The zero-point energy of springs on an infinite decorated chain of three sites per cell

Each site has a position x and a momentum p = −i∂/∂x. H is the sum of h over all shifts of the site numbers by multiples of 3. Enclose the ground-state energy per cell, e₀, for
  (a) 2h = p₁² + p₂² + p₃² + x₁² + x₂² + x₃² + (x₁ − x₂)² + (x₁ − x₃)² + (x₂ − x₃)² + (x₂ − x₅)²
  (b) 2h = p₁² + p₂² + p₃² + 4x₁² + x₂² + 4x₃² + (x₁ − x₂)² + 3(x₁ − x₃)² + (x₂ − x₃)² + 3(x₂ − x₅)²
  (c) 2h = p₁² + p₂² + p₃² + 3x₁² + x₂² + 3x₃² + 3(x₁ − x₂)² + 3(x₁ − x₃)² + (x₂ − x₃)² + (x₂ − x₅)²

Bounds are rounded outwards (lower ones down, upper ones up), and the rounded matrix W has its diagonal lowered where the proof needs it. Percentages come from the rounded numbers as printed.

(a) The potential is xᵀKx/2, with K = {K₁₁ = 3, K₁₂ = −1, K₁₃ = −1, K₂₂ = 5, K₂₃ = −1, K₂₅ = −1, K₃₃ = 3}, symmetric and periodic, with traces taken per cell. Dropping the springs gives e₀ ≥ 3/2 = 1.5, and a product of Gaussians gives e₀ ≤ ½Σ√Kᵢᵢ = √3 + √5/2 ≤ 2.8501. The exact answer is ½ tr √K, so let W be a rounded, symmetric √K. With A = ∇ + Wx and R = K − W², 2H = A†·A + ΣWᵢᵢ + xᵀRx. If R is diagonally dominant then R ⪰ 0, and ½ tr W is a lower bound. The energy of the state exp(−xᵀWx/2) exceeds that by ¼ tr(RW⁻¹), which is at most (tr R)/(4w) if W ⪰ w > 0.

Take W = {W₁₁ = 1.5, W₁₂ = −0.3, W₁₃ = −0.3, W₂₂ = 1.9, W₂₃ = −0.3, W₂₅ = −0.2, W₃₃ = 1.5}.
Then R = {R₁₁ = 0.57, R₁₂ = −0.07, R₁₃ = −0.19, R₁₅ = −0.06, R₂₂ = 1.13, R₂₃ = −0.07, R₂₄ = −0.06, R₂₅ = −0.24, R₂₆ = −0.06, R₂₈ = −0.04, R₃₃ = 0.57, R₃₅ = −0.06}, whose diagonal dominates by 0.19, 0.19, 0.19. So e₀ ≥ 2.45. Gershgorin's discs give w = 0.9, and e₀ ≤ 2.45 + 2.27/(4·0.9) = 1109/360 ≤ 3.0806, which does not improve on the earlier upper bound.

Take W = {W₁₁ = 1.62, W₁₂ = −0.28, W₁₃ = −0.32, W₁₅ = −0.02, W₂₂ = 2.1, W₂₃ = −0.28, W₂₄ = −0.02, W₂₅ = −0.24, W₂₆ = −0.02, W₂₈ = −0.02, W₃₃ = 1.62, W₃₅ = −0.02}.
Then R = {R₁₁ = 0.194, R₁₂ = −0.0576, R₁₃ = −0.0424, R₁₄ = −0.0112, R₁₅ = 0.0004, R₁₆ = −0.0112, R₁₇ = −0.0004, R₁₈ = −0.0104, R₁₉ = −0.0004, R₁,₁₁ = −0.0004, R₂₂ = 0.3156, R₂₃ = −0.0576, R₂₄ = 0.0004, R₂₅ = −0.024, R₂₆ = 0.0004, R₂₇ = −0.0104, R₂₈ = 0.0256, R₂₉ = −0.0104, R₂,₁₀ = −0.0004, R₂,₁₁ = −0.0096, R₂,₁₂ = −0.0004, R₂,₁₄ = −0.0004, R₃₃ = 0.194, R₃₄ = −0.0112, R₃₅ = 0.0004, R₃₆ = −0.0112, R₃₇ = −0.0004, R₃₈ = −0.0104, R₃₉ = −0.0004, R₃,₁₁ = −0.0004}, whose diagonal dominates by 0.0252, 0.0364, 0.0252. So e₀ ≥ 2.67. Gershgorin's discs give w = 0.94, and e₀ ≤ 2.67 + 0.7036/(4·0.94) ≤ 2.8572, which does not improve on the earlier upper bound.

Hence 2.67 ≤ e₀ ≤ 2.8501, a gap of 13% of the upper bound on what the springs add (2.8501 − 1.5 = 1.3501). Numerically (uncertified) e₀ ≈ 2.7636, so the lower bound has 52% of the slack.

(b) Now K = {K₁₁ = 8, K₁₂ = −1, K₁₃ = −3, K₂₂ = 9, K₂₃ = −1, K₂₅ = −3, K₃₃ = 8}. Without springs, e₀ ≥ 5/2 = 2.5, and a product of Gaussians gives e₀ ≤ ½Σ√Kᵢᵢ = 3/2 + 2√2 ≤ 4.3285.

Keeping only the diagonal and the bonds, take W = {W₁₁ = 2.6, W₁₂ = −0.2, W₁₃ = −0.5, W₂₂ = 2.5, W₂₃ = −0.2, W₂₅ = −0.5, W₃₃ = 2.6}.
Then R = {R₁₁ = 0.95, R₁₂ = −0.08, R₁₃ = −0.44, R₁₅ = −0.1, R₂₂ = 2.17, R₂₃ = −0.08, R₂₄ = −0.1, R₂₅ = −0.5, R₂₆ = −0.1, R₂₈ = −0.25, R₃₃ = 0.95, R₃₅ = −0.1}, whose diagonal dominates by 0.23, 0.11, 0.23. So e₀ ≥ 3.85. Gershgorin's discs give w = 1.1, and e₀ ≤ 3.85 + 4.07/(4·1.1) = 4.775, which does not improve on the earlier upper bound.

Take W = {W₁₁ = 2.7, W₁₂ = −0.2, W₁₃ = −0.55, W₂₂ = 2.7, W₂₃ = −0.2, W₂₅ = −0.55, W₂₈ = −0.05, W₃₃ = 2.7}.
Then R = {R₁₁ = 0.3675, R₁₂ = −0.03, R₁₃ = −0.07, R₁₅ = −0.11, R₁₈ = −0.01, R₂₂ = 1.02, R₂₃ = −0.03, R₂₄ = −0.11, R₂₅ = −0.085, R₂₆ = −0.11, R₂₇ = −0.01, R₂₈ = −0.0325, R₂₉ = −0.01, R₂,₁₁ = −0.055, R₂,₁₄ = −0.0025, R₃₃ = 0.3675, R₃₅ = −0.11, R₃₈ = −0.01}, whose diagonal dominates by 0.0275, 0.13, 0.0275. So e₀ ≥ 4.05. Gershgorin's discs give w = 1.1, and e₀ ≤ 4.05 + 1.755/(4·1.1) = 783/176 ≤ 4.4489, which does not improve on the earlier upper bound.

Hence 4.05 ≤ e₀ ≤ 4.3285, a gap of 15% of the upper bound on what the springs add (4.3285 − 2.5 = 1.8285). Numerically e₀ ≈ 4.2116, so the lower bound has 58% of the slack.

(c) Now K = {K₁₁ = 9, K₁₂ = −3, K₁₃ = −3, K₂₂ = 7, K₂₃ = −1, K₂₅ = −1, K₃₃ = 7}. Without springs, e₀ ≥ 1/2 + √3 ≥ 2.2320, and a product of Gaussians gives e₀ ≤ ½Σ√Kᵢᵢ = 3/2 + √7 ≤ 4.1458.

Take W = {W₁₁ = 2.8, W₁₂ = −0.6, W₁₃ = −0.6, W₂₂ = 2.4, W₂₃ = −0.3, W₂₅ = −0.2, W₃₃ = 2.5}.
Then R = {R₁₁ = 0.44, R₁₂ = −0.06, R₁₅ = −0.12, R₂₂ = 0.71, R₂₃ = 0.11, R₂₄ = −0.12, R₂₅ = −0.04, R₂₆ = −0.06, R₂₈ = −0.04, R₃₃ = 0.3, R₃₅ = −0.06}, whose diagonal dominates by 0.14, 0.02, 0.07. So e₀ ≥ 3.85. Gershgorin's discs give w = 1.1, and e₀ ≤ 3.85 + 1.45/(4·1.1) = 1839/440 ≤ 4.1796, which does not improve on the earlier upper bound.

Hence 3.85 ≤ e₀ ≤ 4.1458, a gap of 15% of the upper bound on what the springs add (4.1458 − 2.232 = 1.9138). Numerically e₀ ≈ 4.0025, so the lower bound has 52% of the slack.